Testing six moments of two qubits

X, Y, Z are Pauli matrices. Does any state have these means?
  (a) ⟨X₁⟩ = 0.6, ⟨X₂⟩ = 0.6, ⟨Z₁⟩ = 0.2, ⟨Z₂⟩ = 0, ⟨Y₁Y₂⟩ = −0.8, ⟨Z₁Z₂⟩ = 0.8
  (b) ⟨X₁⟩ = 0.8, ⟨X₂⟩ = −0.2, ⟨Z₁⟩ = 0, ⟨Z₂⟩ = 0.8, ⟨Y₁Y₂⟩ = 0.6, ⟨Z₁Z₂⟩ = 0
  (c) ⟨X₁⟩ = −0.6, ⟨X₂⟩ = 0, ⟨Z₁⟩ = 0, ⟨Z₂⟩ = 0.6, ⟨Y₁Y₂⟩ = 0.8, ⟨Z₁Z₂⟩ = 0.3
  (d) ⟨X₁⟩ = 0, ⟨X₂⟩ = 0.6, ⟨Z₁⟩ = 0.6, ⟨Z₂⟩ = 0.2, ⟨Y₁Y₂⟩ = 0.8, ⟨Z₁Z₂⟩ = −0.1

(a) For A = x₁·X₂ + x₂·X₁X₂ + x₃·iY₁X₂ + x₄·iY₁Z₂ + x₅·Y₁Y₂ with real x, every state has ⟨A†A⟩ = xᵀMx ≥ 0. Here Mᵢⱼ is the real part of ⟨Oᵢ†Oⱼ⟩, for the operators O in A:
  M₁₁ = 1; M₁₂ = ⟨X₁⟩; M₁₃ = 0; M₁₄ = ⟨Y₁Y₂⟩; M₁₅ = 0
  M₂₂ = 1; M₂₃ = −⟨Z₁⟩; M₂₄ = 0; M₂₅ = −⟨Z₁Z₂⟩
  M₃₃ = 1; M₃₄ = 0; M₃₅ = ⟨Z₂⟩
  M₄₄ = 1; M₄₅ = −⟨X₂⟩
  M₅₅ = 1
With the given numbers, M = [[1, 0.6, 0, −0.8, 0], [0.6, 1, −0.2, 0, −0.8], [0, −0.2, 1, 0, 0], [−0.8, 0, 0, 1, −0.6], [0, −0.8, 0, −0.6, 1]]. No principal 2 × 2 minor is negative. Completing squares,
  5xᵀMx = (1/5)(−x₂ + 5x₃)² + (1/5)(5x₁ + 3x₂ − 4x₄)² + (1/5)(4x₂ + 3x₄ − 5x₅)² − (1/5)x₂².

The squared forms are independent, so a negative coefficient makes xᵀMx negative for some x, and no state has these means. For example, A = 2X₂ − 4X₁X₂ − iY₁X₂ − 3Y₁Y₂ demands 30 − 16⟨X₁⟩ − 8⟨Z₁⟩ − 24⟨Z₁Z₂⟩ + 6⟨Z₂⟩ ≥ 0, but 30 − 16·0.6 − 8·0.2 − 24·0.8 = −0.4.

(b) With the given numbers, M = [[1, 0.8, 0, 0.6, 0], [0.8, 1, 0, 0, 0], [0, 0, 1, 0, 0.8], [0.6, 0, 0, 1, 0.2], [0, 0, 0.8, 0.2, 1]]. Completing squares,
  5xᵀMx = (1/5)(4x₁ + 5x₂)² + (1/5)(3x₁ + 5x₄)² + (1/5)(5x₃ + 4x₅)² + (1/45)(5x₄ + 9x₅)² − (5/9)x₄².

No state has these means: A = 3X₂ − 2X₁X₂ − iY₁X₂ − 2iY₁Z₂ + Y₁Y₂ demands 19 − 12⟨X₁⟩ − 12⟨Y₁Y₂⟩ − 4⟨Z₁⟩ + 4⟨Z₁Z₂⟩ − 2⟨Z₂⟩ + 4⟨X₂⟩ ≥ 0, but 19 − 12·0.8 − 12·0.6 − 2·0.8 + 4·(−0.2) = −0.2.

(c) With the given numbers, M = [[1, −0.6, 0, 0.8, 0], [−0.6, 1, 0, 0, −0.3], [0, 0, 1, 0, 0.6], [0.8, 0, 0, 1, 0], [0, −0.3, 0.6, 0, 1]]. Completing squares,
  10xᵀMx = (2/5)(5x₃ + 3x₅)² + (2/5)(4x₁ + 5x₄)² + (2/5)(3x₁ − 5x₂)² + (1/160)(−15x₂ + 32x₅)² − (45/32)x₂².

No state has these means: A = 3X₂ + 2X₁X₂ − iY₁X₂ − 2iY₁Z₂ + Y₁Y₂ demands 19 + 12⟨X₁⟩ − 12⟨Y₁Y₂⟩ + 4⟨Z₁⟩ − 4⟨Z₁Z₂⟩ − 2⟨Z₂⟩ + 4⟨X₂⟩ ≥ 0, but 19 + 12·(−0.6) − 12·0.8 − 4·0.3 − 2·0.6 = −0.2.

(d) With the given numbers, M = [[1, 0, 0, 0.8, 0], [0, 1, −0.6, 0, 0.1], [0, −0.6, 1, 0, 0.2], [0.8, 0, 0, 1, −0.6], [0, 0.1, 0.2, −0.6, 1]]. Completing squares,
  10xᵀMx = (2/5)(5x₁ + 4x₄)² + (2/5)(3x₄ − 5x₅)² + (2/5)(−3x₂ + 5x₃ + x₅)² + (1/160)(32x₂ + 11x₅)² − (37/32)x₅².

No state has these means: A = 2X₂ + X₁X₂ + iY₁X₂ − 3iY₁Z₂ − 2Y₁Y₂ demands 19 + 4⟨X₁⟩ − 12⟨Y₁Y₂⟩ − 2⟨Z₁⟩ + 4⟨Z₁Z₂⟩ − 4⟨Z₂⟩ − 12⟨X₂⟩ ≥ 0, but 19 − 12·0.8 − 2·0.6 + 4·(−0.1) − 4·0.2 − 12·0.6 = −0.2.